Casimir bounds for spins 1/2 on a fan of 8 triangles

All 10 sites have spin s = 1/2. H = Σ J Sᵢ·Sⱼ over 17 bonds:
J = 2 on 1–2, 2–3, 3–4, 4–5, 5–6, 6–7, 7–8, 8–9
J = 1 on 1–10, 2–10, 3–10, 4–10, 5–10, 6–10, 7–10, 8–10, 9–10
Bound E₀, the lowest of its 1024 energies, by splitting H into solvable pieces.

Bounds are rounded outwards (lower ones down, upper ones up). Gaps, the slack and its shares come from the printed numbers.

If H is a sum of pieces, E₀ is at least the sum of their lowest eigenvalues. S(A) sums the spins on the sites A, so S(A)² = Σ s(s+1) + 2Σ Sᵢ·Sⱼ. Two such spins of sizes a and b, coupled to c (written a ⊗ b → c), have S(A)·S(B) = [c(c+1) − a(a+1) − b(b+1)]/2. Images are under (1 9)(2 8)(3 7)(4 6).

Minimizing each bond, E₀ ≥ −8×2×(1/2)×(1/2 + 1) − 9×(1/2)×(1/2 + 1) = −18.75. That would need S₁₀·S(1…9) = −9×0.75 = −6.75, below its minimum −2.75.

A star is a site with some of its neighbours. A linear program shares the couplings among stars:
  S₁₀·S(1…9) ≥ −(1/2)×(9/2 + 1) = −2.75
  2 S₂·S(1,3) ≥ −2×(1/2)×(1 + 1) = −2; likewise S₈·S(7,9)
  2 S₄·S(3,5) ≥ −2×(1/2)×(1 + 1) = −2; likewise S₆·S(5,7)
So E₀ ≥ −2.75 − 2×2 − 2×2 = −10.75. No weights do better: ⟨Sᵢ·Sⱼ⟩ = −0.75 on 1–2, 3–4, 5–10, 6–7, 8–9; −0.25 on 1–10, 2–3, 2–10, 3–10, 4–5, 4–10, 5–6, 6–10, 7–8, 7–10, 8–10, 9–10 obeys all such inequalities at this energy. But it makes S(1,2,10)² = 2.25 + 2×(−0.75 − 2×0.25) = −0.25, below its minimum 0.75.

Adding triangles:
  S₅·S(4,6,10) ≥ −(1/2)×(3/2 + 1) = −1.25
  0.5 S(1,2,10)² ≥ 0.5×(1/2)×(3/2) = 0.375; likewise S(8,9,10)²
  S₂·S(1,3) ≥ −(1/2)×(1 + 1) = −1; likewise S₈·S(7,9)
  S₃·S(2,4) ≥ −(1/2)×(1 + 1) = −1; likewise S₇·S(6,8)
  0.5 S(3,4,10)² ≥ 0.5×(1/2)×(3/2) = 0.375; likewise S(6,7,10)²
  S₅·S(4,6) ≥ −(1/2)×(1 + 1) = −1
Pairs in several pieces get their full J: 2×1 = 2 on 1–2, 2–3, 3–4, 4–5 (and pairs equivalent by symmetry). Subtract the squares' s(s+1) terms, 6×0.75 = 4.5. So E₀ ≥ −1.25 + 2×0.375 − 2×1 − 2×1 + 2×0.375 − 1 − 4.5 = −9.25. Bicliques such as S(1,3)·S(2,10) gain nothing.

S(A)², S(B)² and S(A)·S(B) commute, so mixed pieces are solvable too, bonded or not:
  S(1,2)·S(3,10) + S(1,2)² is least at 1 ⊗ 1 → 0: (−2) + 2 = 0 [2 images]
  S₃·S(2,4,10) + (1/6) S(2,4,10)² is least at 1/2 ⊗ 3/2 → 1: (−5/4) + (1/6)×(15/4) = −5/8 [2 images]
  S₅·S(4,6,10) + (1/4) S(4,6,10)² is least at 1/2 ⊗ 1/2 → 0: (−3/4) + (1/4)×(3/4) = −9/16
  −(1/3) S₂·S(4,10) + (1/12) S(4,10)² is least at 1/2 ⊗ 1 → 3/2: −(1/3)×(1/2) + (1/12)×2 = 0 [2 images]
  S₄·S(3,5) ≥ −(1/2)×(1 + 1) = −1; likewise S₆·S(5,7)
  −S₁·S₃ ≥ −(1/2)×(1/2) = −1/4; likewise S₇·S₉
  −(1/2) S₄·S₆ ≥ −(1/2)×(1/2)×(1/2) = −1/8
Pairs in several pieces get their full J: 1 − 1 = 0 on 1–3; 2×1 = 2 on 2–3, 3–4, 4–5; 1/3 − 1/3 = 0 on 2–4; 1 + 1/3 − 1/3 = 1 on 2–10; 1/2 − 1/2 = 0 on 4–6; 1/2 + 1/3 + 1/6 = 1 on 4–10 (and pairs equivalent by symmetry). Subtract the squares' s(s+1) terms, (73/12)×(3/4) = 73/16. So E₀ ≥ −2×5/8 − 9/16 − 2×1 − 2×1/4 − 1/8 − 73/16 = −9.

Any state's mean energy bounds E₀ from above. A collinear state with 2, 4, 6, 8, 10 down frustrates 2–10, 4–10, 6–10, 8–10 and gives −8×0.5 − 5×0.25 + 4×0.25 = −4.25. In a coupled state Sᵢ acts as gᵢS(A) (projection theorem), with g = 1 at first. Joining A to B adds the energy K times the product S(A)·S(B), where K = Σ J gᵢgⱼ over the bonds between them:
  Align S(1,3) to 1: g = 1/2.
  Align S(6,10) to 1: g = 1/2, inner bonds 1×0.25 = 0.25.
  Align S(7,9) to 1: g = 1/2.
  S(1,3) with S₂, 1 ⊗ 1/2 → 1/2: product (0.75 − 2 − 0.75)/2 = −1, K = 2×2×(1/2) = 2, energy −2; g scales by (2 − 1)/0.75 = 4/3 and −1/3.
  S(7,9) with S₈, 1 ⊗ 1/2 → 1/2: product (0.75 − 2 − 0.75)/2 = −1, K = 2×2×(1/2) = 2, energy −2; g scales by (2 − 1)/0.75 = 4/3 and −1/3.
  S(1,2,3) with S₅, 1/2 ⊗ 1/2 → 1: product (2 − 0.75 − 0.75)/2 = 0.25, K = 0, energy 0; g scales by 1/2 and 1/2.
  S(1,2,3,5) with S₄, 1 ⊗ 1/2 → 1/2: product (0.75 − 2 − 0.75)/2 = −1, K = 2×(1/3) + 2×(1/2) = 5/3, energy −5/3; g scales by (2 − 1)/0.75 = 4/3 and −1/3.
  S(1…5) with S(7,8,9), 1/2 ⊗ 1/2 → 1: product (2 − 0.75 − 0.75)/2 = 0.25, K = 0, energy 0; g scales by 1/2 and 1/2.
  S(1…5,7,8,9) with S(6,10), 1 ⊗ 1 → 0: product (0 − 2 − 2)/2 = −2, K = 2×1×(2/9)×(1/2) + 1×(−1/9)×(1/2) + 2×1×(−1/6)×(1/2) + 2×2×(1/3)×(1/2) + 3×1×(1/3)×(1/2) = 7/6, energy −7/3.
So E₀ ≤ 0.25 − 2×2 − 5/3 − 7/3 = −7.75, with S = 0.

method | certified E₀ | relative gap to −8.2226
17 bonds | ≥ −18.7500 | 128%
+ 532 stars | ≥ −10.7500 | 31%
+ 8 triangles | ≥ −9.2500 | 12%
+ 7 bicliques | ≥ −9.2500 | 12%
12 pieces as above | ≥ −9.0000 | 9.5%
best mixed pieces found (0.4 s) | ≥ −8.7501 | 6.4%
SDP, ⟨O†O⟩ ≥ 0 for O linear in the spins (25 moments, <0.1 s) | ≥ −12.7984 | 56%
SDP, O quadratic (351 moments, 0.1 s) | ≥ −8.2246 | 0.024%
collinear | ≤ −4.2500 | 48%
coupled | ≤ −7.7500 | 5.7%
diagonalization (blocks ≤ 90, <0.1 s) | −8.2227 to −8.2226 | 0

Uncertified ⟨Sᵢ·Sⱼ⟩, averaged over images, in the ground state (coupled state in brackets): −0.624 (−0.500) on 1–2, −0.269 (−0.278) on 1–10, −0.330 (−0.500) on 2–3, 0.166 (0.139) on 2–10, −0.497 (−0.333) on 3–4, −0.314 (−0.278) on 3–10, −0.418 (−0.417) on 4–5, 0.206 (0.208) on 4–10, −0.328 (−0.333) on 5–10. The last split's slack, −8.2226 + 9 = 0.7774, divides among its pieces by how far their means in that state (from unrounded correlations) exceed their minima:
piece | mean | minimum | share with images
S₅·S(4,6,10) + 0.25 S(4,6,10)² | −0.315 | −0.5625 | 32%
S₄·S(3,5) | −0.915 | −1 | 22%
−(1/3) S₂·S(4,10) + (1/12) S(4,10)² | 0.052 | 0 | 13%
−S₁·S₃ | −0.208 | −0.25 | 11%
S₃·S(2,4,10) + (1/6) S(2,4,10)² | −0.589 | −0.625 | 9%
S(1,2)·S(3,10) + S(1,2)² | 0.027 | 0 | 7%
−0.5 S₄·S₆ | −0.081 | −0.125 | 6%

Diagonalization finds S = 0 for the ground state. It puts other total spins, led by 1, above −7.2616, so at least 0.961 higher.